Weighted clusters for the spin-1/2 ring-exchange model on a bond-depleted body-centred cubic lattice, J = (1, 1, 0.5), K = −0.2

Spins 1/2 sit on an infinite body-centred cubic lattice with 3/8 of its bonds removed. Its 3D cell has four sites (A, B1 to B3), and B1(−1,0,−1) is B1 shifted by (−1,0,−1) cells. Each cell's ten bonds form three symmetry classes:
class 1, J₁ = 1: A–B1, A–B1(−1,0,−1), A–B2, A–B2(0,−1,1), A–B3, A–B3(−1,1,0) (making separate nets)
class 2, J₂ = 1: B1–B1(1,0,0), B2–B2(1,0,0), B3–B3(1,0,0) (making chains)
class 3, J₃ = 0.5: A–A(1,0,0) (making chains)
H = Σ J Sᵢ·Sⱼ + K Σ R counts each bond once, with K = −0.2 and ħ = 1. Each cell has a term R on the rings A–A(1,0,0)–B1(0,0,−1)–B1(−1,0,−1), A–A(1,0,0)–B1(1,0,0)–B1, A–A(1,0,0)–B2(1,−1,1)–B2(0,−1,1), A–A(1,0,0)–B2(1,0,0)–B2, A–A(1,0,0)–B3(0,1,0)–B3(−1,1,0) and A–A(1,0,0)–B3(1,0,0)–B3. It is the cyclic permutation of the four spins plus its inverse. Bound the ground-state energy per site, e.

Bounds are rounded outwards (lower ones down, upper ones up). Unless stated otherwise, gaps and percentages come from the printed numbers.

Let c₁, c₂, c₃ be the means of ⟨S·S⟩ over each class and r that of ⟨R⟩ over the rings. Then e = 1.5 c₁ + 0.75 c₂ + 0.125 c₃ − 0.3 r. One bond has S·S = −3/4, 1/4 at total spin 0, 1, with levels −0.75, 0.25 in classes 1 and 2; −0.375, 0.125 in class 3. R lies between −2 and 2. Term by term, e ≥ −(9/4) × 0.75 − (1/4) × 0.375 − (3/2) × 0.4 > −2.3813.

Any state bounds e from above. These repeat a unit along the given cell vectors, perhaps with commuting or disjoint gates on top, so that interval arithmetic can evaluate them on the infinite lattice.
optimized unit | repeated by | e ≤
eight unentangled spins | (1,0,1) (1,−1,0) (0,1,−1) | −0.5937
one 16-site cluster | (2,1,−1) (1,0,1) (1,−1,0) | −0.7146
one 16-site cluster joined by four 4-site gates | (2,1,−1) (1,0,1) (1,−1,0) | −0.7563

For Anderson's cluster bound, spread one cell's total couplings, 6 for c₁, 3 for c₂, 0.5 for c₃ and −1.2 for r, over the matching terms in a cluster, to make an operator W. Averaged over its symmetry copies, ⟨W⟩ = 4e in the ground state, so e ≥ λ/4 for its lowest eigenvalue λ. The weights can be tuned, and other terms added with weights that cancel over equivalent places, since neither changes that average. These are six of 50 clusters tried with tuned weights, each the best trade-off of bound and simplicity in its size range, except V, picked as a weaker contrast:
I, B1 with its four neighbours and one further site: B1, A, A(1,0,1), B1(−1,0,0), B1(1,0,0), A(0,0,1)
II, a class-1 bond with six of its ten neighbours: A, B1, A(1,0,0), B1(1,0,0), B1(−1,0,0), A(−1,0,0), B2, B3
III, a class-1 bond with nine of its ten neighbours: A, B1, A(1,0,0), B1(1,0,0), B1(−1,0,0), A(−1,0,0), A(1,0,1), B2(0,−1,1), B3(−1,1,0), B2, B3
IV, a class-1 bond with its ten neighbours and one further site: A, B1, A(1,0,0), B1(1,0,0), B1(−1,0,0), A(−1,0,0), A(1,0,1), B1(−1,0,−1), B2(0,−1,1), B3(−1,1,0), B1(0,0,−1), B2, B3
V, A with its eight neighbours and four further sites: A, A(−1,0,0), B2(0,−1,1), B3(−1,1,0), A(1,0,0), B2, B3, B1(−1,0,−1), B1, B2(−1,0,0), B3(−1,0,0), B3(0,1,0), B2(1,−1,1)
VI, a class-2 bond with its six neighbours and eight further sites: B1, B1(1,0,0), A(1,0,0), A(1,0,1), A, A(2,0,1), B1(−1,0,0), B1(2,0,0), B3(0,1,0), B2(1,0,1), B3(1,0,1), B2(1,−1,1), B2(0,−1,1), B3(−1,1,0), B2(2,0,1), B3(2,0,1)

The table has certified lower bounds on e, with the number of free weights in brackets. The gap is from a row's best bound to the best trial state's energy, relative to 0.6813, that state's depth below the infinite-temperature energy −0.075.
cluster | sites | bonds by class | equal weights | tuned weights | added pair terms | added four-site terms | gap | seconds
I | 6 | 3+2+1 | −1.4434 | −1.2301 (3) | −1.2182 (6) | −1.2057 (12) | 66% | <0.1
II | 8 | 5+2+2 | −1.3342 | −1.1185 (6) | −1.0850 (12) | −1.0591 (33) | 44% | 0.2
III | 11 | 8+2+2 | −1.1652 | −1.0050 (8) | −0.9725 (20) | −0.9512 (99) | 29% | 8
IV | 13 | 10+3+2 | −1.1328 | −0.9640 (12) | −0.9118 (35) | not run | 23% | 6
V | 13 | 10+4+2 | −1.1464 | −1.0860 (2) | −1.0465 (11) | not run | 43% | 1
VI | 16 | 12+7+2 | −1.2316 | −1.0394 (6) | −1.0137 (17) | not run | 38% | 24
On IV, tuned weights close 45% of the gap from −1.1328 and added pair terms 14%. The 13 sites of IV beat the 16 of VI by 0.1019.

Number the sites of IV from 1 to 13. Each row's terms share its weight evenly.
for | terms | equal weight | mean in a ground state of that W | tuned weight
c₁ | 1–2 | 0.6 | −0.370 | 1.178
c₁ | 1–8 | 0.6 | −0.224 | 0.833
c₁ | 1–9, 1–10 | 1.2 | −0.167 | 1.834
c₁ | 1–12, 1–13 | 1.2 | −0.167 | 1.836
c₁ | 2–7 | 0.6 | −0.196 | 0.998
c₁ | 3–4 | 0.6 | −0.456 | −0.205
c₁ | 3–11 | 0.6 | −0.280 | −0.156
c₁ | 5–6 | 0.6 | −0.646 | −0.318
c₂ | 2–4 | 1 | −0.443 | 1.498
c₂ | 2–5 | 1 | −0.291 | 1.496
c₂ | 8–11 | 1 | −0.655 | 0.006
c₃ | 1–3 | 0.25 | −0.384 | 0.133
c₃ | 1–6 | 0.25 | −0.212 | 0.367
r | 1–3–4–2 | −0.4 | 1.269 | −0.454
r | 6–1–2–5 | −0.4 | 0.932 | −0.486
r | 1–3–11–8 | −0.4 | 1.022 | −0.26
Equal weights let c₁ be −0.646 on 5–6 but −0.167 on the equivalent 1–9. Tuning gives these two terms the weights −0.32 and 0.92, and both means become −0.268 in a mixture of the tuned W's lowest states. For total Sᶻ = 1/2, 3/2, 5/2, 7/2, 9/2, W's lowest levels are −3.8560, −3.8560, −3.8531, −3.7952, −3.6777, and no other sector goes below the least of them. With these rounded weights, interval Cholesky factorization proves W ≥ −3.8560, so e ≥ −0.9640.

That optimum still tells apart operators that the lattice makes equivalent. Added terms equalize the sets (a), (b) and (c) in turn, each the best of up to four tried, using eight of the 23 further free weights.
set | added terms | mean just before its turn | weight
(a) | S·S on 2–8 | 0.120 | −0.99
(a) | S·S on 4–11 | 0.173 | 0.24
(a) | S·S on 9–12, 10–13 | 0.250 | 0.75
(b) | S·S on 2–11 | −0.125 | 0.32
(b) | S·S on 5–8 | −0.263 | −0.32
(c) | S·S on 1–4 | 0.215 | 0.34
(c) | S·S on 2–6 | 0.175 | −0.69
(c) | S·S on 3–8 | 0.218 | 0.26
(c) | S·S on 3–9, 3–10 | 0.182 | −0.16
(c) | S·S on 5–7 | 0.218 | 0.19
(c) | S·S on 6–12, 6–13 | 0.212 | 0.06
The 16 earlier weights are now 1.17, 0.68, 2.01, 2.03, 0.83, −0.2, −0.08, −0.44, 1.44, 1.54, 0.02, 0.04, 0.46, −0.49, −0.41, −0.3. With this rounding, W ≥ −3.7419, so e ≥ −0.9355, a gain of 0.0285. With unrounded weights, the three steps bring 62%, 24% and 13% of the gain (99% in all, owing to rounding). The table's −0.9118 comes from a separate certificate, with all 35 free weights tuned to seven decimals.

The best lower bound is the table's entry for IV with added pair terms, whose certificate isn't printed. So −0.9118 ≤ e ≤ −0.7563, which is 0.1626 to 0.3181 below the unentangled state's −0.5937. Diagonalizing 16 sites with periods (2,−1,1) (1,1,0) (1,0,−1) gives an uncertified −0.8704.
uncertified mean | optimum of cluster IV | best trial state | difference × coefficient in e
c₁ | −0.2583 | −0.2739 | −0.0234
c₂ | −0.4088 | −0.3530 | 0.0419
c₃ | −0.2845 | −0.2613 | 0.0029
r | 0.6071 | 0.1600 | 0.1341
The last column adds up to 0.1555, which is cluster IV's gap.

Retuning cluster IV, without added terms, at other values of K gives these bounds, beside its uncertified means:
K | e ≥ | c₁ | c₂ | c₃ | r
−0.8 | −2.0362 | −0.14 | −0.16 | −0.10 | 1.40
−0.6 | −1.6233 | −0.16 | −0.20 | −0.13 | 1.34
−0.4 | −1.2438 | −0.20 | −0.30 | −0.20 | 1.15
0 | −0.8235 | −0.32 | −0.42 | −0.25 | 0.14
0.2 | −0.9636 | −0.24 | −0.36 | −0.05 | −1.06
0.6 | −1.8090 | −0.15 | −0.30 | −0.06 | −1.50
Used as a trial state at another K, the original ground state has energy e + (1.5 r)(K + 0.2), which can't be below that row's bound. Since e ≤ −0.7563, K = 0 gives r ≥ (−0.8235 + 0.7563)/0.3 ≥ −0.224 and K = −0.8 gives r ≤ (−2.0362 + 0.7563)/(−0.9) ≤ 1.423.